Lowest level of a hexomino with hard, attractive and free walls

A B ·
C · ·
D E F

In the union of these 6 unit squares, a particle has the energy ∫|∇ψ|² + ∮αψ², so that ∂ψ/∂n + αψ = 0 on the boundary. Here α = 0 (free, or Neumann) along the right of C; α = −1 along the left of ACD, the top of AB and the right of B; and α = ∞ (hard, ψ = 0) on every other wall. Bound the lowest eigenvalue λ, in the continuum, and decide its sign. Where is the coarse lower bound's slack?

Bounds are rounded outwards (lower ones down, upper ones up). Gaps come from the printed numbers.

Along a straight run of squares, the energy per unit probability is at least the lowest level of an interval with the same length and end coefficients.

direction | runs | length | α at the ends | level ≥
along x | AB | 2 | −1, −1 | −1.440
along x | C | 1 | −1, 0 | −1.440
along x | DEF | 3 | −1, ∞ | −0.990
along y | ACD | 3 | −1, ∞ | −0.990
along y | B | 1 | −1, ∞ | 0
along y | E, F | 1 | ∞, ∞ | 9.869

No square's two runs are cheaper than A's, so slicing gives λ ≥ −2.43.

From above, try a piecewise bilinear ψ with these corner values:

11  5  6  ·
 4  0  0  ·
 1  0  0  0
 0  0  0  0

Summed over A to F, ∫|∇ψ|² = (370 + 184 + 60 + 4 + 0 + 0)/6 = 103 and ∫ψ² = (1084 + 364 + 84 + 4 + 0 + 0)/36 = 128/3. The integral of ψ² is 177 where α = −1. So λ ≤ −111/64 ≤ −1.734.

Hersch's method gives each shared edge its own number p, and adds p∫ψ² over that edge to the energy on one side and −p∫ψ² on the other, which changes nothing in total. Each square then separates into intervals with these Robin coefficients at their ends (α at walls), and λ is at least the lowest square's level. The table gives each interval's two coefficients and its ground state, with rounded constants and coordinates measured within the square, and adds up the exact levels, each rounded down.

square | x ends: ground state | y ends: ground state | level ≥
A | (−1, 0.8): cosh(1.03(1−x) + 1.0) | (0.9, −1): cosh(1.02y + 1.4) | −1.067 − 1.033 = −2.100
B | (−0.8, −1): cosh(1.46x − 0.62) | (∞, −1): y | −2.125
C | (−1, 0): cosh(1.20(1−x)) | (1.4, −0.9): sinh(0.809y + 0.66) | −1.440 − 0.656 = −2.096
D | (−1, 3.4): sinh(0.751(1−x) + 0.22) | (∞, −1.4): sinh(1.14y) | −0.565 − 1.301 = −1.866
E | (−3.4, 3.4): exp(−3.4x) | (∞, ∞): sin(πy) | −11.560 + 9.869 = −1.691
F | (−3.4, ∞): sinh(3.39(1−x)) | (∞, ∞): sin(πy) | −11.508 + 9.869 = −1.639

Hence λ ≥ −2.125, set by B. Subdividing tightens this. Each row below uses the optimal p on its grid for the lower bound, and Rayleigh–Ritz with piecewise biquadratic functions for the upper one. The best trial state's kinetic energy is 2.44. Graded parts grow as 1:3:5:… from both ends.

parts per side | numbers p | functions | lower | upper | gap/kinetic energy | time
1 | 5 | 23 | −2.102 | −1.961 | 5.8% | 5 ms
2 equal | 34 | 95 | −2.080 | −1.983 | 4.0% | 8 ms
4 graded | 164 | 383 | −2.050 | −2.004 | 1.9% | 20 ms
8 graded | 712 | 1535 | −2.032 | −2.012 | 0.82% | 60 ms
16 graded | 2960 | 6143 | −2.0238 | −2.0157 | 0.33% | 0.2 s

The attraction pulls λ below zero, which the bilinear trial state is the first to prove.

With undivided squares, the best p makes all 6 levels equal, and their Lagrange multipliers act as probabilities. On the best trial state the 6 inequalities have a total slack of −2.0157 − (−2.102) ≈ 0.086. The shares, uncertified, are:

square | multiplier | trial probability | slack
A | 68.3% | 69.7% | 46.1%
B | 21.1% | 21.9% | 16.9%
C | 9.9% | 7.9% | 34.8%
D | 0.7% | 0.5% | 1.3%
E | <0.1% | <0.1% | 0.9%
F | <0.1% | <0.1% | <0.1%